Where Temple's bound loses for ¹A₁g, ³E₁u and ¹E₁u in H₈⁶⁺ (regular octagon, R = 2 bohr)

Two electrons move in the continuum around fixed nuclei: H(1), H(2), H(3), H(4), H(5), H(6), H(7) and H(8) go round a regular octagon of side R, where R = 2. In atomic units Ĥ = h₁ + h₂ + 1/r₁₂, with h = −∇²/2 − 1/r_H(1) − 1/r_H(2) − 1/r_H(3) − 1/r_H(4) − 1/r_H(5) − 1/r_H(6) − 1/r_H(7) − 1/r_H(8). Energies omit the nuclear repulsion, 8·1/2 + 8·1/3.696 + 8·1/4.828 + 4·1/5.226 ≈ 8.587. The point group is D8h, with H(1) at (2.61, 0, 0) and the others placed by symmetry. In each of the sectors ¹A₁g (totally symmetric), ³E₁u (transforming like x) and ¹E₁u, the levels are E₀ ≤ E₁ ≤ …, with each multiplet counted once. How is a trial function's residual spread over kinetic energy, and what does weighting it gain?

Bounds are rounded outwards (lower ones and ρ down, upper ones up), and gaps and percentages come from the printed numbers. Gaps, w and w·m are rounded up, and shares of ‖r‖² down.

Certified lower bounds on the levels of h include −2.9476 (1a₁g), −2.7799 (1e₁u), −2.4806 (1e₂g) and −2.1493 (2a₁g). Their sums bound the levels of Ĥ, as the repulsion is positive. Bazley's projection, 1/r₁₂ ≥ (Q r₁₂ Q)⁻¹ with Q spanned by the pairs of 30 orbitals, restores part of it:

sector | some low configurations without repulsion | Bazley's E₀ ≥ | Bazley's E₁ ≥
¹A₁g | (1a₁g)² −5.8952, (1e₁u)² −5.5598, 1a₁g 2a₁g −5.0969 | −5.5607 | −5.1309
³E₁u | 1a₁g 1e₁u −5.7275, 1e₁u 1e₂g −5.2605, 1e₁u 2a₁g −4.9292 | −5.4658 | −4.9437
¹E₁u | 1a₁g 1e₁u −5.7275, 1e₁u 1e₂g −5.2605, 1e₁u 2a₁g −4.9292 | −5.3038 | −4.8606

For a normalized ψ of K symmetrized correlated Gaussians, λ = ⟨Ĥ⟩ is an upper bound and r = (Ĥ − λ)ψ is the residual. If λ < ρ ≤ E₁, then (Ĥ − E₀)(Ĥ − ρ) ≥ 0, which gives Temple's E₀ ≥ λ − ‖r‖²/(ρ − λ). Even with half its kinetic energy, h is certified to stay above −4.4. So with T the electrons' kinetic energy and any s > 0, Ĥ + c ≥ (T + s)/2 for c = 8.8 + s/2. Dividing the product by Ĥ + c discounts the residual's short wavelengths, and gives the weighted bound E₀ ≥ λ − μ(ρ + c)/(ρ − λ) for a certified μ ≥ 2⟨r|(T + s)⁻¹|r⟩. Both norms are rounded up far enough to cover the rounding of λ.

Both norms come from m(t) = ⟨r|exp(−tT)|r⟩, in which kinetic energies above about 1/t are damped: ‖r‖² = m(0), and μ must be at least 2∫exp(−st)m(t)dt over t > 0. That integrand is convex, so trapezoids overestimate it, and any μ ≥ Σ w·m will do. The weight w is exp(−st) times the lengths of the intervals beside t, with 2/s for the unbounded one. Each sector's first table has m for several bases, and that sum for the largest, all rounded up. Its second compares some smaller bases' gaps with their error, estimated by the height δ of their λ above the best one.

¹A₁g has ρ = −5.131, s = 2 and c = 9.8:

t | m, K = 4 | m, K = 16 | m, K = 64 | w | w·m
0 | 0.457 | 0.155 | 0.0256 | 0.000100 | 2.56×10⁻⁶
0.0001 | not computed | not computed | 0.00331 | 0.000500 | 1.66×10⁻⁶
0.0005 | not computed | 0.0534 | 0.00137 | 0.00190 | 2.61×10⁻⁶
0.002 | 0.249 | 0.0252 | 0.000492 | 0.00947 | 4.66×10⁻⁶
0.01 | 0.118 | 0.00956 | 0.000153 | 0.0471 | 7.21×10⁻⁶
0.05 | 0.0387 | 0.00271 | 4.75×10⁻⁵ | 0.172 | 8.17×10⁻⁶
0.2 | 0.0112 | 0.000621 | 9.79×10⁻⁶ | 0.637 | 6.24×10⁻⁶
1 | 0.00129 | 5.25×10⁻⁵ | 6.48×10⁻⁷ | 0.244 | 1.59×10⁻⁷

The sum is at most 3.33×10⁻⁵. With μ = 3.33×10⁻⁵ and λ = −5.556001 the gap is 3.33×10⁻⁵·4.669/0.425001 ≤ 0.000366, against Temple's 0.0256/0.425001 ≤ 0.0603. So E₀ ∈ [−5.556367, −5.556001].

K | λ | δ | ‖r‖² | μ | Temple gap/δ | weighted gap/δ
1 | −5.464 | 0.0920 | 0.766 | 0.135 | 25 | 21
2 | −5.511 | 0.0450 | 0.612 | 0.0597 | 36 | 16
4 | −5.542 | 0.0140 | 0.457 | 0.0230 | 79 | 19
8 | −5.5518 | 0.00420 | 0.289 | 0.00825 | 164 | 22

³E₁u has ρ = −4.944, s = 2 and c = 9.8:

t | m, K = 8 | m, K = 32 | m, K = 128 | w | w·m
0 | 0.392 | 0.0788 | 0.0174 | 2.00×10⁻⁵ | 3.48×10⁻⁷
2×10⁻⁵ | not computed | not computed | 0.00250 | 0.000100 | 2.50×10⁻⁷
0.0001 | not computed | not computed | 0.00101 | 0.000480 | 4.85×10⁻⁷
0.0005 | not computed | 0.0116 | 0.000346 | 0.00190 | 6.58×10⁻⁷
0.002 | 0.168 | 0.00544 | 0.000129 | 0.00947 | 1.23×10⁻⁶
0.01 | 0.0629 | 0.00212 | 3.79×10⁻⁵ | 0.0471 | 1.79×10⁻⁶
0.05 | 0.0169 | 0.000667 | 1.01×10⁻⁵ | 0.172 | 1.74×10⁻⁶
0.2 | 0.00377 | 0.000157 | 1.88×10⁻⁶ | 0.637 | 1.20×10⁻⁶
1 | 0.000276 | 9.76×10⁻⁶ | 8.89×10⁻⁸ | 0.244 | 2.17×10⁻⁸

The sum is at most 7.73×10⁻⁶. With μ = 7.73×10⁻⁶ and λ = −5.4629237 the gap is 7.73×10⁻⁶·4.856/0.5189237 ≤ 0.0000724, against Temple's 0.0174/0.5189237 ≤ 0.0336. So E₀ ∈ [−5.4629961, −5.4629237].

K | λ | δ | ‖r‖² | μ | Temple gap/δ | weighted gap/δ
2 | −5.416 | 0.0469 | 0.703 | 0.0689 | 32 | 15
4 | −5.448 | 0.0149 | 0.491 | 0.0243 | 65 | 16
8 | −5.4577 | 0.00522 | 0.392 | 0.0108 | 146 | 20
16 | −5.4618 | 0.00112 | 0.189 | 0.00255 | 326 | 21
32 | −5.46274 | 0.000184 | 0.0788 | 0.000430 | 826 | 22

¹E₁u has ρ = −4.861, s = 2 and c = 9.8:

t | m, K = 8 | m, K = 32 | m, K = 128 | w | w·m
0 | 0.377 | 0.112 | 0.0218 | 0.000100 | 2.18×10⁻⁶
0.0001 | not computed | not computed | 0.00128 | 0.000500 | 6.40×10⁻⁷
0.0005 | not computed | 0.0226 | 0.000478 | 0.00190 | 9.09×10⁻⁷
0.002 | 0.160 | 0.00956 | 0.000214 | 0.00947 | 2.03×10⁻⁶
0.01 | 0.0682 | 0.00367 | 7.14×10⁻⁵ | 0.0471 | 3.37×10⁻⁶
0.05 | 0.0238 | 0.00114 | 2.08×10⁻⁵ | 0.172 | 3.58×10⁻⁶
0.2 | 0.00666 | 0.000263 | 4.21×10⁻⁶ | 0.637 | 2.69×10⁻⁶
1 | 0.000869 | 1.64×10⁻⁵ | 2.38×10⁻⁷ | 0.244 | 5.81×10⁻⁸

The sum is at most 1.55×10⁻⁵. With μ = 1.55×10⁻⁵ and λ = −5.293553 the gap is 1.55×10⁻⁵·4.939/0.432553 ≤ 0.000177, against Temple's 0.0218/0.432553 ≤ 0.0504. So E₀ ∈ [−5.293730, −5.293553].

K | λ | δ | ‖r‖² | μ | Temple gap/δ | weighted gap/δ
1 | −5.188 | 0.106 | 0.843 | 0.149 | 24 | 21
2 | −5.234 | 0.0596 | 0.630 | 0.0703 | 28 | 16
4 | −5.269 | 0.0246 | 0.662 | 0.0457 | 66 | 22
16 | −5.2915 | 0.00205 | 0.188 | 0.00418 | 213 | 23

At most 2.72 m(t) of ‖r‖² can lie at kinetic energies T < 1/t, so the rest lies higher. That share is shown for the largest basis, using a lower bound on its ‖r‖². The table also gives the factors by which the error and the two norms fall as K grows, and the enclosure's width relative to the ionization energy (the ion's ground energy, from a separate trial function, less this level's upper bound: −2.947 + 5.556 = 2.609 for ¹A₁g, −2.947 + 5.462 = 2.515 for ³E₁u, −2.947 + 5.293 = 2.346 for ¹E₁u).

sector | share of ‖r‖² | K | δ falls by | μ by | ‖r‖² by | width | seconds for the largest basis
¹A₁g | 1 − 2.72·0.00137/0.0255 ≥ 85% at T > 2000 | 2 → 8 | 11 | 7.2 | 2.1 | 0.014% | 42
³E₁u | 1 − 2.72·0.00101/0.0173 ≥ 84% at T > 10000 | 8 → 32 | 28 | 25 | 5.0 | 0.0029% | 130
¹E₁u | 1 − 2.72·0.00128/0.0217 ≥ 83% at T > 10000 | 2 → 16 | 29 | 17 | 3.4 | 0.0075% | 130